Density-matrix bounds for disulfur monoxide (SSO) as the S1–S2 bond stretches, (6e, 6o)

The model geometry is Cs, with these bond lengths in Å: S1–O 1.47; S1–S2 1.90. Angle: S2–S1–O 118°. From there S1–S2 is set to r = 1.6, 1.9, 2.3, 2.8, 3.2, 3.8 and 4.8 Å, the pieces moving rigidly. At each point H is the Coulomb Hamiltonian of 6 electrons in the 6 natural orbitals of a ¹A′ CASSCF/def2-SVP solution, with 17 inner orbitals (14 a′, 3 a″) kept full. This finite model is defined by its integrals in double precision, and its lower bounds say nothing about the continuum.

Orbitals at 1.9 Å (Cs labels; main atomic weights; outer means beyond the valence shells):
1 (a′): O 2p
2 (a′): σ(S1–O); O 2p 68%, S1 3p 21%
3 (a″): mixed π; O 2p 72%, S2 3p 14%
4 (a″): π*(S1–O, S1–S2); S1 3p 39%, O 2p 24%, non-valence 16%
5 (a′): σ*(S1–O); S1 3p 34%, O 2p 22%, S1 3s 12%, non-valence 18%
6 (a′): partly outer O p

E(r) is H's lowest singlet eigenvalue, in millihartree (mEh) from −869.519 hartree. The correlation energy will mean its depth below the restricted Hartree–Fock solution of H that is reached from Φ, the closed-shell determinant of these orbitals with most weight in that state. How do the lower bounds hold up along this path, and do MP2 or coupled cluster fall below them?

Energy bounds are rounded outwards (lower ones down, upper ones up), and MP2, CCSD and CCSD(T) energies towards E. The bounds' gaps, and the percentages that follow, come from the printed numbers.

⟨H⟩ is linear in the one- and two-electron density matrices (the moments), so its minimum under conditions that every state obeys is a lower bound, here certified in interval arithmetic. The minimizing moments are called the optimum. With annihilators a, occupations n = a†a and their total N, ⟨B†B⟩ ≥ 0 for any linear combination B of monomials aa (D), a†a† (Q) or a†a (G). For aaa (T1) or a†aa (T2), the three-electron terms cancel in ⟨B†B + BB†⟩ ≥ 0. The moments are spin-invariant, and obey the sum rules ⟨X(N − 6)⟩ = ⟨XS_z⟩ = 0 for X = 1 or a†a.

Full CI gives the trial state Ψ (¹A′), which is numerically exact, so the gaps below are the lower bounds' own slack.
r | natural occupations | weight of Φ | correlation energy | E ≤
1.6 Å | 1.98 1.97 1.95 0.05 0.03 0.02 | 0.95 | 112 | −35.744
1.9 Å | 1.97 1.97 1.94 0.06 0.03 0.02 | 0.95 | 119 | −119.509
2.3 Å | 1.97 1.97 1.93 0.07 0.03 0.03 | 0.94 | 125 | −62.726
2.8 Å | 1.98 1.97 1.92 0.09 0.03 0.02 | 0.93 | 124 | −5.059
3.2 Å | 1.98 1.97 1.91 0.09 0.03 0.02 | 0.93 | 123 | 13.578
3.8 Å | 1.98 1.97 1.91 0.09 0.03 0.02 | 0.93 | 121 | 25.492
4.8 Å | 1.98 1.97 1.92 0.09 0.03 0.02 | 0.94 | 121 | 29.899

Lower bounds, with each gap as a share of the correlation energy:
r | DQ | DQG | DQG+T1 | DQG+T1+T2
1.6 Å | −620 (522%) | −38.52 (2.5%) | −38.03 (2.0%) | −36.160 (0.37%)
1.9 Å | −739 (521%) | −122.82 (2.8%) | −122.18 (2.2%) | −119.988 (0.40%)
2.3 Å | −714 (521%) | −66.67 (3.2%) | −65.80 (2.5%) | −63.267 (0.43%)
2.8 Å | −606 (485%) | −9.32 (3.4%) | −8.04 (2.4%) | −5.510 (0.36%)
3.2 Å | −569 (474%) | 9.37 (3.4%) | 10.69 (2.3%) | 13.150 (0.35%)
3.8 Å | −542 (469%) | 21.38 (3.4%) | 22.69 (2.3%) | 25.082 (0.34%)
4.8 Å | −533 (465%) | 25.85 (3.3%) | 27.13 (2.3%) | 29.495 (0.33%)
mean seconds | 0.02 | 0.04 | 0.08 | 0.4

Next is the DQG optimum, uncertified. An eigenvalue is the least value of a condition's mean square over B with coefficients of norm 1 (– if above −10⁻⁵).
r | DQG gap | largest difference from Ψ's occupations | T1 eigenvalue | T2 eigenvalue | gap closed by T1
1.6 Å | 2.776 | 0.0043 | −0.0019 | −0.0028 | 18%
1.9 Å | 3.311 | 0.0060 | −0.0023 | −0.0036 | 19%
2.3 Å | 3.944 | 0.0081 | −0.0027 | −0.0048 | 22%
2.8 Å | 4.261 | 0.0091 | −0.0038 | −0.0066 | 30%
3.2 Å | 4.208 | 0.0091 | −0.0039 | −0.0067 | 31%
3.8 Å | 4.112 | 0.0091 | −0.0039 | −0.0066 | 32%
4.8 Å | 4.049 | 0.0090 | −0.0039 | −0.0066 | 32%

At 1.9 Å, Ψ has the leading weights |222000⟩ 0.945, |220200⟩ 0.017, |211110⟩ 0.011 (digits are occupations of that point's natural orbitals, in order). The DQG optimum violates T1, for example on orbitals 1 [O 2p], 2 [σ(S1–O)] and 5 [σ*(S1–O)]. Take B₁ = a₅↑a₂↓a₂↑ and B₂ = a₅↑a₂↑a₁↓ (braces are anticommutators).
rounded mean of | Ψ | DQG
{B₁†, B₁} = n₂↑n₂↓n₅↑ + (1−n₂↑)(1−n₂↓)(1−n₅↑) = 1 − n₂↑ − n₂↓ − n₅↑ + n₂↑n₂↓ + n₂↑n₅↑ + n₂↓n₅↑ | 0.0007 | 0.0002
{B₂†, B₂} = n₁↓n₂↑n₅↑ + (1−n₁↓)(1−n₂↑)(1−n₅↑) | 0.0009 | 0.0001
{B₁†, B₂} = −[n₂↑n₅↑ − (1−n₂↑)(1−n₅↑)]a†₂↓a₁↓ = (1 − n₂↑ − n₅↑)a†₂↓a₁↓ | 0.0003 | 0.0007
In the last column the cross term's size exceeds the Cauchy–Schwarz limit √(0.0002×0.0001) = 0.0001. For B = B₁ − B₂, ⟨B†B + BB†⟩ = 0.0002 + 0.0001 − 2×0.0007 = −0.0011, against 0.0010 in Ψ. Alone, this 2×2 block gains next to nothing.

That optimum also violates T2, for example on orbitals 1 [O 2p], 2 [σ(S1–O)], 5 [σ*(S1–O)] and 6 [partly outer O p]. Take B₁ = a†₁↓a₂↑a₁↑ and B₂ = a†₅↓a₆↑a₁↑.
rounded mean of | Ψ | DQG
{B₁†, B₁} = n₁↑(1−n₁↓)n₂↑ + (1−n₁↑)n₁↓(1−n₂↑) = n₁↓ − n₁↑n₁↓ + n₁↑n₂↑ − n₁↓n₂↑ | 0.0070 | 0.0070
{B₂†, B₂} = n₁↑(1−n₅↓)n₆↑ + (1−n₁↑)n₅↓(1−n₆↑) | 0.0007 | 0.0001
{B₁†, B₂} = [n₁↑ + (1−n₁↑)]a†₂↑a†₅↓a₆↑a₁↓ = a†₂↑a†₅↓a₆↑a₁↓ | 0.0008 | 0.0021
In the last column the cross term's size exceeds the Cauchy–Schwarz limit √(0.0070×0.0001) = 0.0008. For B = B₁ − 3B₂, ⟨B†B + BB†⟩ = 0.0070 + 9×0.0001 − 6×0.0021 = −0.0047, against 0.0085 in Ψ. Alone, this 2×2 block gains next to nothing.

At 2.8 Å, where the DQG gap is largest in mEh, Ψ has the leading weights |222000⟩ 0.934, |220200⟩ 0.031, |211110⟩ 0.012. The DQG optimum violates T1, for example on orbitals 3 [π(S1–O)], 4 [π*(S1–O)] and 5 [σ*(S1–O)]. Take B₁ = a₅↑a₄↑a₃↓ and B₂ = a₅↓a₄↑a₃↑.
rounded mean of | Ψ | DQG
{B₁†, B₁} = n₃↓n₄↑n₅↑ + (1−n₃↓)(1−n₄↑)(1−n₅↑) = 1 − n₃↓ − n₄↑ − n₅↑ + n₃↓n₄↑ + n₃↓n₅↑ + n₄↑n₅↑ | 0.0069 | 0.0043
{B₂†, B₂} = n₃↑n₄↑n₅↓ + (1−n₃↑)(1−n₄↑)(1−n₅↓) | 0.0011 | −0.0002
{B₁†, B₂} = [n₄↑ + (1−n₄↑)]a†₃↓a†₅↑a₅↓a₃↑ = a†₃↓a†₅↑a₅↓a₃↑ | 0.0018 | 0.0025
The last column's −0.0002 for B₂ is already impossible, and the cross term makes it worse. For B = B₁ − 2B₂, ⟨B†B + BB†⟩ = 0.0043 − 4×0.0002 − 4×0.0025 = −0.0065, against 0.0041 in Ψ. Alone, this 2×2 block gives E ≥ −9.30, closing 0.5% of the gap.

That optimum also violates T2, for example on orbitals 2 [σ(S1–O)], 3 [π(S1–O)] and 4 [π*(S1–O)]. For B = a†₂↓a₄↑a₃↑, {B†, B} = (1−n₂↓)n₃↑n₄↑ + n₂↓(1−n₃↑)(1−n₄↑) = n₂↓ − n₂↓n₃↑ − n₂↓n₄↑ + n₃↑n₄↑ has the mean 0.0005 in Ψ, but −0.0009 in that optimum. Alone, this inequality gives E ≥ −9.30, closing 0.5% of the gap.

At 4.8 Å, Ψ has the leading weights |222000⟩ 0.935, |220200⟩ 0.031, |211110⟩ 0.013. The DQG optimum violates T1, for example on orbitals 1 [O 2p], 3 [π(S1–O)], 4 [π*(S1–O)] and 6 [outer O p]. Take B₁ = a₆↑a₄↑a₁↓ and B₂ = a₄↓a₄↑a₃↑.
rounded mean of | Ψ | DQG
{B₁†, B₁} = n₁↓n₄↑n₆↑ + (1−n₁↓)(1−n₄↑)(1−n₆↑) = 1 − n₁↓ − n₄↑ − n₆↑ + n₁↓n₄↑ + n₁↓n₆↑ + n₄↑n₆↑ | 0.0048 | 0.0048
{B₂†, B₂} = n₃↑n₄↑n₄↓ + (1−n₃↑)(1−n₄↑)(1−n₄↓) | 0.0015 | 0.0000
{B₁†, B₂} = [n₄↑ + (1−n₄↑)]a†₁↓a†₆↑a₄↓a₃↑ = a†₁↓a†₆↑a₄↓a₃↑ | 0.0011 | 0.0030
In the last column B₂ has a mean square of about zero, which by Cauchy–Schwarz leaves no room for such a cross term. For B = B₁ − 2B₂, ⟨B†B + BB†⟩ = 0.0048 + 4×0.0000 − 4×0.0030 = −0.0072, against 0.0064 in Ψ. Alone, this 2×2 block, the better of two tried, gives E ≥ 25.90, closing 1.2% of the gap.

MP2, CCSD (iterated from the CISD amplitudes) and CCSD(T) are floating-point values for the same H, on the restricted Hartree–Fock solution that Φ relaxes to. A value below a lower bound is marked with the first rung that shows it. Unmarked values lie above E.
r | HOMO–LUMO gap (hartree) | MP2 | CCSD | CCSD(T)
1.6 Å | 0.84 | −39.3 < DQG | −34.55 | −34.82
1.9 Å | 0.76 | −124.8 < DQG | −117.97 | −118.39
2.3 Å | 0.69 | −69.5 < DQG | −60.88 | −61.37
2.8 Å | 0.67 | −5.79 < DQG+T1+T2 | −3.53 | −3.72
3.2 Å | 0.66 | 13.773 | 15.04 | 14.88
3.8 Å | 0.65 | 26.22 | 26.89 | 26.76
4.8 Å | 0.65 | 30.75 | 31.27 | 31.14
MP2 is below this H's exact energy at 1.6 Å, 1.9 Å, 2.3 Å and 2.8 Å, at 2.3 Å by at least −63.267 − (−69.5) = 6.233 mEh (5.0% of the correlation energy).

One point's lower bound and another's upper bound enclose E(4.8 Å) − E(1.9 Å), which the trial energies put at 149.408.
conditions | at least | at most | width over that
DQG | 25.85 − (−119.509) = 145.359 | 29.899 − (−122.82) = 152.719 | 4.9%
DQG+T1 | 27.13 − (−119.509) = 146.639 | 29.899 − (−122.18) = 152.079 | 3.6%
DQG+T1+T2 | 29.495 − (−119.509) = 149.004 | 29.899 − (−119.988) = 149.887 | 0.59%
DQG proves that 1.9 Å is the lowest of these points in this orbital space, whereas DQ cannot rule out 1.6 Å, 2.3 Å, 2.8 Å, 3.2 Å, 3.8 Å or 4.8 Å.